Conditions for an energy difference from 2-RDM bounds: one N=O bond and two lone pairs of nitrosomethane with its C–N–O angle at 115°

Nitrosomethane (CH₃NO, SMILES CN=O), with its C–N–O angle set to 115°. Its heavy atoms lie in the xy plane. Bond lengths in Å: N–O 1.21. We keep 8 electrons in 6 delocalized RHF/cc-pVDZ orbitals, named by their main parts, and freeze the other 16. Filled in the mean field: 1 = σ(N–O) + sp(O), 2 = σ(N–O) − sp(O), 3 = πz(N–O), 4 = p(O). Empty: 5 = πz*(N–O), 6 = σ*(N–O).

H = Σ h_pq E_pq + ½ Σ (pq|rs)(E_pq E_rs − δ_qr E_ps), where E_pq = a_p†a_q + b_p†b_q, and a and b annihilate up and down electrons. Our bounds are for this finite model, defined by these rounded integrals, with h_pq = h_qp, (pq|rs) = (qp|rs) = (rs|pq) and all others zero. Repulsion integrals under 2 were replaced by their mean field. All energies are in millihartree.
h11 = −6000, h22 = −5178, h33 = −4571, h44 = −5095, h55 = −3960, h66 = −4158, h12 = −19, h14 = 4, h16 = 662, h26 = 298, h35 = 779, h46 = −22
(11|11) = 820, (11|22) = 680, (11|33) = 640, (11|44) = 717, (11|55) = 591, (11|66) = 750, (22|22) = 760, (22|33) = 572, (22|44) = 689, (22|55) = 537, (22|66) = 633, (33|33) = 581, (33|44) = 578, (33|55) = 561, (33|66) = 607, (44|44) = 793, (44|55) = 516, (44|66) = 622, (55|55) = 609, (55|66) = 620, (66|66) = 776
(12|12) = 132, (13|13) = 98, (14|14) = 118, (15|15) = 43, (16|16) = 139, (23|23) = 38, (24|24) = 61, (25|25) = 41, (26|26) = 109, (34|34) = 25, (35|35) = 179, (36|36) = 32, (45|45) = 16, (46|46) = 34, (56|56) = 41
(11|12) = 73, (11|16) = −117, (11|26) = −10, (11|35) = −100, (11|46) = 3, (22|12) = −60, (22|16) = −58, (22|26) = −84, (22|35) = −134, (22|46) = 3, (33|12) = 25, (33|16) = −59, (33|26) = 3, (33|35) = −59, (33|46) = 2, (44|12) = −54, (44|14) = −4, (44|16) = −143, (44|26) = −79, (44|35) = −166, (44|46) = 5, (55|12) = 46, (55|16) = −4, (55|26) = 45, (55|35) = 26, (66|12) = 103, (66|14) = −2, (66|16) = −47, (66|26) = 40, (66|35) = −13, (66|46) = 3
(12|16) = 26, (12|26) = 85, (12|35) = 89, (13|15) = −41, (13|23) = −13, (13|25) = 47, (13|36) = −15, (13|56) = 48, (14|24) = −52, (14|46) = −47, (15|23) = 30, (15|25) = −19, (15|36) = 29, (15|56) = −6, (16|26) = 77, (16|35) = 109, (16|46) = −2, (23|25) = −20, (23|36) = 12, (23|56) = 12, (24|46) = 6, (25|36) = 7, (25|56) = 21, (26|35) = 101, (34|45) = −19, (35|46) = −2

Let Δ be the energy of the lowest triplet with 8 electrons less that of the lowest singlet with 8, which is a spin gap within these orbitals. The difference of two lower bounds only estimates Δ. A rigorous window takes each lower bound against the other state's upper bound, so its width is the sum of the two gaps. Which conditions narrow it? The variational 2-RDM (two-electron reduced density matrix) lower bound, or bootstrap, is a semidefinite program. Its unknowns are the one- and two-body moments (expectation values), and it minimizes ⟨H⟩ under conditions that the true state meets. The moments that it finds, the minimizer, need not be those of any state. They can be taken real, and averaged over spin rotations and the changes of orbitals' signs that leave H unchanged. For an open shell, averaging over rotations makes the program smaller but the bound weaker. We start with the sum rules ⟨N⟩ = 8, ⟨E_pq N⟩ = 8⟨E_pq⟩ and ⟨S²⟩ = 0 for the singlet, or ⟨N⟩ = 8, ⟨E_pq N⟩ = 8⟨E_pq⟩ and ⟨S²⟩ = 2 for the triplet, and with ⟨O†O⟩ ≥ 0 for every O that removes two electrons (the P condition), adds two (Q) or moves one (G). At each step we try further conditions, going on to larger ones, up to a limit, if none gains much. We shortlist them by their results, and from that list keep for both states the cheapest that narrows the window at least half as much as the best. Where a cost differs between the states we give the larger.

For orbital 1, say, α1 = a1†a1, β1 = b1†b1, α1′ = 1 − α1, n1 = E11, m1 = 2 − n1, q1 = n1 − 1, S1 is its spin, and z1 and s1 project on zero and single occupation. Numbers are computed in floating point unless they are called proved. Proved bounds are rounded outwards. Unproved energies and gains can be off by 1 in their last digit, as we round them so that they add up. Working uses the printed numbers, an expectation value given without working uses the unrounded moments, and a 0 may be a small number rounded.

The upper bounds come from trial states. Their main configurations are given as the number of electrons in each orbital, with their weights rounded down.
With 8 electrons, the lowest singlet eigenvector is at −24256.217, with 222200 94.4%, 220220 3.3%, 211211 0.77%, 121211 0.49%, 221210 0.25%, 202202 0.17%.
With 8 electrons, the lowest triplet eigenvector is at −24077.181, with 222110 91.6%, 221120 6.3%, 212111 0.75%, 122111 0.51%, 211121 0.13%, 202112 0.13%.
They put Δ at 179.036.

Step 1. P, Q and G leave gaps of 2.946 and 8.582. So the difference of the two lower bounds has an error of −5.636, and the window on Δ has width 11.528.

We look at the singlet. We show a few of the moments, rounded, in units of 10⁻⁵. We mostly pick ones that differ a lot from the trial state's, or that a test below depends on.
moment | meaning | trial state | minimizer
m3 | holes in πz(N–O) | 8496 | 9068
n5 | electrons in πz*(N–O) | 8653 | 9305
m1n6 | holes in orbital 1 times electrons in σ*(N–O) | 1402 | 1708
m2n6 | holes in orbital 2 times electrons in σ*(N–O) | 1869 | 2166
m3n5 | holes in πz(N–O) times electrons in πz*(N–O) | 15370 | 16810
E53² | a pair from πz(N–O) to πz*(N–O) | −36099 | −37510
E61² | a pair from orbital 1 to σ*(N–O) | −7470 | −8752
Against the trial state, the minimizer changes the terms of H that move no electrons by +4.99. Among the others, it saves most on moving a pair from πz(N–O) to πz*(N–O) (−2.53), then a pair from orbital 1 to σ*(N–O) (−1.78), then two electrons from orbital 2 and πz(N–O) to πz*(N–O) and σ*(N–O) (−1.49).

To find the numbered tests, we scan thousands of simple inequalities at the minimizer, and pick a few that it breaks, favouring short ones with a large estimated gain.

Erdahl's T2 condition is ⟨O†O + OO†⟩ ≥ 0 for any sum O of products of a creator followed by two annihilators. The three-body terms cancel.
(1) This tests the amplitude for moving an electron from orbital 1 to orbital 2 with the T2 operators u = b3†a1a6, v = b3†a2a6 and w = b6†a5a6, writing (u,v) for ⟨u†v + vu†⟩.
(u,u) = ⟨α1β3′α6 + α1′β3α6′⟩ = ⟨α1′ − α1′β3′ − α1′α6 + β3′α6⟩ = 535 − 265 − 506 + 494 = 258
(v,v) = ⟨α2β3′α6 + α2′β3α6′⟩ = ⟨α2′ − α2′β3′ − α2′α6 + β3′α6⟩ = 783 − 289 − 737 + 494 = 251
(w,w) = ⟨α5α6β6′ + α5′α6′β6⟩ = ⟨β6 + α5α6 − α5β6 − α6β6⟩ = 1281 + 337 − 599 − 654 = 365
(u,v) = ⟨−a2†a1 + a2†a1β3′ + a2†a1α6⟩ = −(−524) + (−262) + (−544) = −282
(u,w) = ⟨−a1†b6†b3a5⟩ = 14
(v,w) = ⟨−a2†b6†b3a5⟩ = 134
For O = 3u + 3v − w, (O,O) = 9(258) + 9(251) + 365 + 18(−282) − 6(14) − 6(134) = −1018, which is impossible. The trial state gives 246.

We look at the triplet. The unit is now 10⁻⁴.
moment | meaning | trial state | minimizer
q4 | excess electrons in p(O) | 0 | 248
s4 | p(O) singly occupied | 10000 | 9751
z2 | orbital 2 empty | 18 | 28
S2·S5 | spin correlation of orbital 2 and πz*(N–O) | 15 | 45
E62E53 | electrons from orbital 2 to σ*(N–O) and from πz(N–O) to πz*(N–O) | −493 | −760
Against the trial state, the minimizer changes the terms of H that move no electrons by +5.67. Among the others, it saves most on moving two electrons from orbital 2 and πz(N–O) to πz*(N–O) and σ*(N–O) (−5.44), then two electrons from orbital 1 and πz(N–O) to πz*(N–O) and σ*(N–O) (−4.22), then a pair from orbital 2 to σ*(N–O) (−2.58).

(2) The spin of πz*(N–O) can couple to orbital 2 only while that holds one electron, and S2·S5 is −¾ in a singlet and ¼ in a triplet. So S2·S5 ≤ ¼ s2.
⟨¼ s2 − S2·S5⟩ = ¼(145) − 45 = −8.75, which is impossible. The trial state gives 11.2. Mixing in 8.75/19.95 ≈ 44% of the trial state would repair it, so alone it can close at most that much of the gap.

(3) This tests the amplitude for moving an electron from orbital 1 to orbital 2 with the T2 operators u = a5†a2a6, v = a5†a1a6 and w = b5†b2a6.
(u,u) = ⟨α2α5′α6 + α2′α5α6′⟩ = ⟨α6 + α2′α5 − α2′α6 − α5α6⟩ = 162 + 37 − 93 − 84 = 22
(v,v) = ⟨α1α5′α6 + α1′α5α6′⟩ = ⟨α6 + α1′α5 − α1′α6 − α5α6⟩ = 162 + 29 − 65 − 84 = 42
(w,w) = ⟨β2β5′α6 + β2′β5α6′⟩ = ⟨α6 + β2′β5 − β2′α6 − β5α6⟩ = 162 + 37 − 46 − 97 = 56
(u,v) = ⟨−a2†a1α5 + a2†a1α6⟩ = −(−26) + (−73) = −47
(u,w) = ⟨a2†b5†b2a5⟩ = −30
(v,w) = ⟨a5†b2†b5a1⟩ = −20
For O = 3u + 2v + 2w, (O,O) = 9(22) + 4(42) + 4(56) + 12(−47) + 12(−30) + 8(−20) = −494, which is impossible. The trial state gives 177. So alone it can close at most 494/671 ≈ 74% of the gap.

T1 is like T2, but for products of three annihilators. Braces limit O to some orbitals. Three sets in braces give the orbitals for each of O's three factors. Doublet or quartet limits O to that spin. We can ask that a few orbitals have a positive reduced density matrix, with only the electron numbers and spins that the other orbitals can complete. Its higher moments are new unknowns, shared with any other condition on those orbitals.
A condition's cost is its number of Lagrange multipliers: one for an equation or inequality, and r(r + 1)/2 for each spin block with r rows, which makes 2034 for P, Q and G. Its gain is the rise in the bound when we add it and solve again.
To search for good orbitals for a type of condition, we estimate the gains of many choices for one state, solve with up to three of the most promising, and list the best for that state. Other candidates may just take the orbitals of a numbered test. In all we solve with 19 conditions, and list 11.
condition | cost | singlet's gain | triplet's gain | error | width
(2) alone | 1 | 0.000 | 0.115 | −5.521 | 11.413
(3) alone | 1 | 0.000 | 0.631 | −5.005 | 10.897
(1) with any coefficients | 6 | 0.049 | 0.000 | −5.685 | 11.479
T2 on {5}†{6}{1,2} | 13 | 0.007 | 0.873 | −4.770 | 10.648
(2) for every choice of orbitals | 30 | 0.032 | 0.171 | −5.497 | 11.325
T1 on {1,2,6} | 37 | 0.012 | 0.227 | −5.421 | 11.289
quartet T2 on {1,2,6} | 45 | 0.022 | 0.145 | −5.513 | 11.361
density matrix of {2,4,6} | 91 | 0.027 | 1.300 | −4.363 | 10.201
T2 on {3,6}†{6}{1,2,5} | 99 | 0.112 | 0.241 | −5.507 | 11.175
T1 on {1,6}{4,5}{1,2,6} | 157 | 0.007 | 1.452 | −4.191 | 10.069
doublet T1 on {5,6}{1,2,3,5}{1,2,3,6} | 528 | 0.579 | 2.974 | −3.241 | 7.975
We keep doublet T1 on {5,6}{1,2,3,5}{1,2,3,6}, and the gaps become 2.367 and 5.608.

Step 2. The triplet has the larger gap.
moment | meaning | trial state | minimizer
q4 | excess electrons in p(O) | 0 | 111
q5 | excess electrons in πz*(N–O) | 671 | 559
s4 | p(O) singly occupied | 10000 | 9888
S4·S6 | spin correlation of p(O) and σ*(N–O) | 10 | 46
E62E53 | electrons from orbital 2 to σ*(N–O) and from πz(N–O) to πz*(N–O) | −493 | −681

The negative eigenvalues of the whole T1 matrix, over spin orbitals, add up to −254 in those units, with most weight on products of the orbitals 246 (22%), 456 (14%), 146 (14%) and 166 (8%). Those of T2 add up to −1150, led by 6†46 (6%), 6†45 (4%), 4†16 (3%) and 5†26 (3%).

(4) This tests the amplitude for moving an electron from orbital 1 to orbital 2 with the T2 operators u = a4†a1a6, v = a4†a2a6 and w = b4†a1b6.
(u,u) = ⟨α1α4′α6 + α1′α4α6′⟩ = ⟨α6 + α1′α4 − α1′α6 − α4α6⟩ = 156 + 44 − 60 − 107 = 33
(v,v) = ⟨α2α4′α6 + α2′α4α6′⟩ = ⟨α6 + α2′α4 − α2′α6 − α4α6⟩ = 156 + 54 − 85 − 107 = 18
(w,w) = ⟨α1β4′β6 + α1′β4β6′⟩ = ⟨β6 + α1′β4 − α1′β6 − β4β6⟩ = 156 + 28 − 39 − 107 = 38
(u,v) = ⟨−a2†a1α4 + a2†a1α6⟩ = −(−37) + (−63) = −26
(u,w) = ⟨a4†b6†b4a6⟩ = −30
(v,w) = 0
For O = 3u + 3v + 2w, (O,O) = 9(33) + 9(18) + 4(38) + 18(−26) + 12(−30) + 12(0) = −217, which is impossible. The trial state gives 323. So alone it can close at most 217/540 ≈ 40% of the gap.

(5) X = m3 − q5, or 3 less the electrons in πz(N–O) and πz*(N–O), takes integer values, so X² ≥ X.
⟨X⟩ = ⟨m3 − q5⟩ = 676 − 559 = 117
⟨X²⟩ = ⟨1 + m3 + 2 z3 − s5 − 2 m3q5⟩ = 10000 + 676 + 2(14) − 9321 − 2(652) = 79
⟨½X(X − 1)⟩ = ½(79) − ½(117) = −19, which is impossible. The trial state gives 2.2.

We solve with 13 conditions, and list 9.
condition | cost | singlet's gain | triplet's gain | error | width
(5) alone | 1 | 0.000 | 0.098 | −3.143 | 7.877
(4) alone | 1 | 0.000 | 0.085 | −3.156 | 7.890
(4) with any coefficients | 6 | 0.000 | 0.086 | −3.155 | 7.889
density matrix of {3,5} | 15 | 0.000 | 0.098 | −3.143 | 7.877
T1 on {2,4,6} | 37 | 0.000 | 0.028 | −3.213 | 7.947
T1 on {1,2,4,6} | 220 | 0.103 | 1.260 | −2.084 | 6.612
density matrix of {1,2,3,6} | 507 | 0.789 | 0.742 | −3.288 | 6.444
density matrix of {1,2,4,6} | 507 | 0.629 | 2.711 | −1.159 | 4.635
doublet T1 on {1,2}{1,3,4,6}{2,3,4,6} | 528 | 0.149 | 1.524 | −1.866 | 6.302
We keep the density matrix of {1,2,4,6}, and the gaps become 1.738 and 2.897.

Step 3. The triplet has the larger gap.
moment | meaning | trial state | minimizer
q4 | excess electrons in p(O) | 0 | 65
s4 | p(O) singly occupied | 10000 | 9934
m3q4 | holes in πz(N–O) times excess electrons in p(O) | 0 | 45
q4q5 | excess electrons in p(O) times excess electrons in πz*(N–O) | 0 | −19
E62E53 | electrons from orbital 2 to σ*(N–O) and from πz(N–O) to πz*(N–O) | −493 | −669

(6) X = α4 + β4 + α5 + β5 − α3′ − 2 takes integer values, so X(X − 1) ≥ 0.
⟨½X(X − 1)⟩ = ⟨3 + 3 α3′ − 2 α4 − 2 β4 − 2 α5 − 2 β5 − α3′α4 − α3′β4 − α3′α5 − α3′β5 + α4β4 + α4α5 + β4α5 + α4β5 + β4β5 + α5β5⟩ = 30000 + 3(344) − 2(5033) − 2(5033) − 2(5305) − 2(5305) − 130 − 237 − 331 − 333 + 66 + 3440 + 1889 + 1889 + 3440 + 624 = −3, which is impossible. The trial state gives 2.5. So alone it can close at most 3/5.5 ≈ 55% of the gap.

(7) X = q4 + q5, the electrons in p(O) and πz*(N–O) less 2, takes integer values, so X² ≥ X.
⟨X⟩ = ⟨q4 + q5⟩ = 65 + 611 = 676
⟨X²⟩ = ⟨2 − s4 − s5 + 2 q4q5⟩ = 20000 − 9934 − 9362 + 2(−19) = 666
⟨½X(X − 1)⟩ = ½(666) − ½(676) = −5, which is impossible. The trial state gives 0.3.

T2′ extends T2 by letting each of its two squares add its own single annihilators, on any of the same orbitals, to O.
We solve with 27 conditions, and list 11. From a long list like this one we also drop some at random, but never the best of all for that state.
condition | cost | singlet's gain | triplet's gain | error | width
(6) alone | 1 | 0.000 | 0.035 | −1.124 | 4.600
density matrix of {4,5} | 15 | 0.010 | 0.033 | −1.136 | 4.592
(7) for every choice of orbitals | 15 | 0.000 | 0.033 | −1.126 | 4.602
T2 on {1,2,6}†{3,5}{3,5} | 84 | 0.006 | 0.564 | −0.601 | 4.065
density matrix of {2,5,6} | 91 | 0.006 | 0.177 | −0.988 | 4.452
density matrix of {3,4,5} | 91 | 0.018 | 0.241 | −0.936 | 4.376
doublet T1 on {1,2,6}{1,5,6}{1,3,5,6} | 496 | 0.052 | 0.011 | −1.200 | 4.572
density matrix of {2,3,5,6} | 507 | 0.444 | 1.419 | −0.184 | 2.772
T2′ on {2,5,6} | 606 | 0.000 | 0.001 | −1.158 | 4.634
T2′ on {1,2,6}†{3,5}{3,4,5} | 711 | 0.007 | 0.912 | −0.254 | 3.716
T1 on {1,2,3,5,6} | 875 | 0.141 | 0.359 | −0.941 | 4.135
We keep the density matrix of {2,3,5,6}, and the gaps become 1.294 and 1.478.

Step 4. The triplet has the larger gap. The unit is now 10⁻⁵.
moment | meaning | trial state | minimizer
q4 | excess electrons in p(O) | −3 | 360
s4 | p(O) singly occupied | 99997 | 99631
m3q4 | holes in πz(N–O) times excess electrons in p(O) | 0 | 457
q4q5 | excess electrons in p(O) times excess electrons in πz*(N–O) | 0 | 53
E51E63 | electrons from orbital 1 to πz*(N–O) and from πz(N–O) to σ*(N–O) | 277 | −720

(8) X = α4 + β4 + β5 − α3′ − β3′ − 1 takes integer values, so X(X − 1) ≥ 0.
⟨½X(X − 1)⟩ = ⟨1 + 2 α3′ + 2 β3′ − α4 − β4 − β5 + α3′β3′ − α3′α4 − β3′α4 − α3′β4 − β3′β4 − α3′β5 − β3′β5 + α4β4 + α4β5 + β4β5⟩ = 100000 + 2(3437) + 2(3437) − 50180 − 50180 − 53280 + 76 − 1298 − 2367 − 2367 − 1298 − 3368 − 3360 + 364 + 18982 + 34504 = −24, which is impossible. The trial state gives 46.

We solve with 20 conditions, and list 11.
condition | cost | singlet's gain | triplet's gain | error | width
density matrix of {3,4,5} | 91 | 0.070 | 0.045 | −0.209 | 2.657
T2 on {1,2,6}†{4}{3,5} | 99 | 0.000 | 0.286 | +0.102 | 2.486
quartet T2 on {1,2,3,4} | 300 | 0.000 | 0.000 | −0.184 | 2.772
density matrices of {1,2,3}, {1,2,5}, {1,3,4} and {1,3,6} | 364 | 0.085 | 0.081 | −0.188 | 2.606
density matrix of {1,2,3,6} | 507 | 0.577 | 0.406 | −0.355 | 1.789
T1 on {1,2,3,5,6} | 875 | 0.099 | 0.221 | −0.062 | 2.452
doublet T1 on {3,6}{1,2,3,4,5}{1,2,4,5,6} | 1275 | 0.138 | 0.091 | −0.231 | 2.543
T2 on {3,4,5}†{1,2,6}{3,4,5} | 1863 | 0.182 | 0.104 | −0.262 | 2.486
all of T1 | 2695 | 0.360 | 0.454 | −0.090 | 1.958
T2′ on {1,2,3,6} | 2928 | 0.069 | 0.196 | −0.057 | 2.507
quartet T2 | 4095 | 0.508 | 0.032 | −0.660 | 2.232
We keep the density matrix of {1,2,3,6}, and the gaps become 0.717 and 1.072. The window is narrower, but the two errors cancel less well than before.

Step 5. The triplet has the larger gap. The unit is now 10⁻⁴.
moment | meaning | trial state | minimizer
q4 | excess electrons in p(O) | 0 | 37
s4 | p(O) singly occupied | 10000 | 9962
q4n6 | excess electrons in p(O) times electrons in σ*(N–O) | 0 | 34
E61² | a pair from orbital 1 to σ*(N–O) | −732 | −752
E51E63 | electrons from orbital 1 to πz*(N–O) and from πz(N–O) to σ*(N–O) | 28 | −32

We solve with 7 conditions, and list 5.
condition | cost | singlet's gain | triplet's gain | error | width
T2 on {1,6}†{4}{3,5} | 46 | 0.000 | 0.149 | −0.206 | 1.640
density matrix of {1,3,5,6} | 507 | 0.227 | 0.218 | −0.364 | 1.344
density matrix of {1,4,5,6} | 507 | 0.023 | 0.306 | −0.072 | 1.460
doublet T1 | 2485 | 0.133 | 0.367 | −0.121 | 1.289
quartet T2 | 4095 | 0.203 | 0.000 | −0.558 | 1.586
We keep the density matrix of {1,3,5,6}, and the gaps become 0.490 and 0.854.

For comparison, P, Q and G would leave 1.577 and 3.339 with all of T1 at a cost of 2695, or 0.071 and 0.634 with all of T2′ at a cost of 30201.

For the member of the multiplet with Sz = S, which S₊ annihilates, instead of the average over rotations, P, Q and G alone would cost 5772 and leave an energy gap of 0.302 for the triplet.

For the conditions that we kept, the Lagrange multipliers write H as a constant plus terms with nonnegative expectation values (a sum-of-squares certificate, too long to print). Rounding them and the trial states, checking in exact arithmetic and rounding the result outwards proves −24256.708 ≤ E(singlet) ≤ −24256.217 and −24078.035 ≤ E(triplet) ≤ −24077.180.
So 178.182 ≤ Δ ≤ 179.528.